Slowest relaxation of a stirred mixture of 4 species

N particles react by
2A ⇌ B + C, k = 1 forward, 2 back
A + B ⇌ A + D, k = 3 forward, 3 back
A + D ⇌ B + D, k = 2 forward, 4 back
2B ⇌ C + D, k = 6 forward, 3 back
2B ⇌ 2D, k = 1 forward, 1 back
B + C ⇌ 2C, k = 2 forward, 1 back
2C ⇌ 2D, k = 3 forward, 12 back
at rates k·nn′/N, or k·n(n − 1)/N for like reactants. Bound the master equation's least nonzero decay rate Δ, over all compositions, as N → ∞.

All bounds are rounded outwards (lower ones down, upper ones up). The percentage width comes from the printed bounds.

Write dp/dt = −Hp/N. Detailed balance holds at A:B:C:D = 2:1:2:1, so H is similar to a sum of positive terms hᵢⱼ, one for each pair of particles. Two particles: H = [[2,0,−2,0,0,0], [0,14,0,0,−3,−2], [−2,0,4,−2,0,0], [0,0,−2,8,0,−24], [0,−12,0,0,3,0], [0,−2,0,−6,0,26]] on AA,BB,BC,CC,CD,DD; H = [[3,−3,0], [−3,5,−4], [0,−2,4]] on AB,AD,BD; and H = 0 on any other pair. So a pair term has norm at most 32.217.

Upper bounds. The fractions obey a′ = −2a² − 2ad + 4bc + 4bd, b′ = a² − 3ab + 5ad − 14b² − 4bc − 4bd + c² + 6cd + 2d², c′ = a² + 6b² − 7c² − 3cd + 24d², d′ = 3ab − 3ad + 8b² + 6c² − 3cd − 26d². Near an equilibrium, linear observables are eigenfunctions up to an error of order 1/√N, so each nonzero eigenvalue x of the linearized dynamics is at least Δ. Its matrix is minus the Jacobian. For example, by composition A:B:C:D,
2:1:2:1 has [[10,−12,−4,0], [−6,46,−6,−22], [−4,−12,31,−42], [0,−22,−21,64]]/6, x(18x³ − 453x² + 3119x − 4998) = 0, so Δ ≤ 2.3013.

Lower bounds. H² sums products of pair terms that coincide (≥ 0), share one particle (T) or are disjoint (R ≥ 0). If T + tR ≥ κH for n particles and some fixed t, averaging over the n-subsets of N particles gives T + tR(n − 3)/(N − 3) ≥ κH(N − 2)/(n − 2). For large N the left side is at most H², so Δ ≥ κ/(n − 2).

Lower bounds on Δ as n grows. Knabe's version uses only the n-particle gap ε and the pair term's norm, and the other columns are κ/(n − 2):
n | largest matrix | gap ε of H ≥ | Knabe (ε − 32.217)/(n − 2) | t = 0 | t = 1 | t = 100 | seconds
3 | 20 | 0.901 | none | fails (≈ −12) | fails (≈ −12) | fails (≈ −12) | 0.02
4 | 35 | 2.841 | none | fails (≈ −6.3) | fails (≈ −5.1) | 1.82 | 0.02
5 | 56 | 5.468 | none | fails (≈ −4.1) | fails (≈ −2.5) | 2.268 | 0.03
7 | 120 | 12.82 | none | fails (≈ −2.1) | 0.124 | 2.287 | 0.07
10 | 286 | 20.14 | none | fails (≈ −0.85) | 1.90 | 2.2937 | 0.3

So 2.2937 ≤ Δ ≤ 2.3013, a width of 0.33% of the upper bound. A worst state (uncertified) at n = 10, t = 100 has mean composition 37:15:32:16%, against 33:17:33:17% for the best equilibrium above.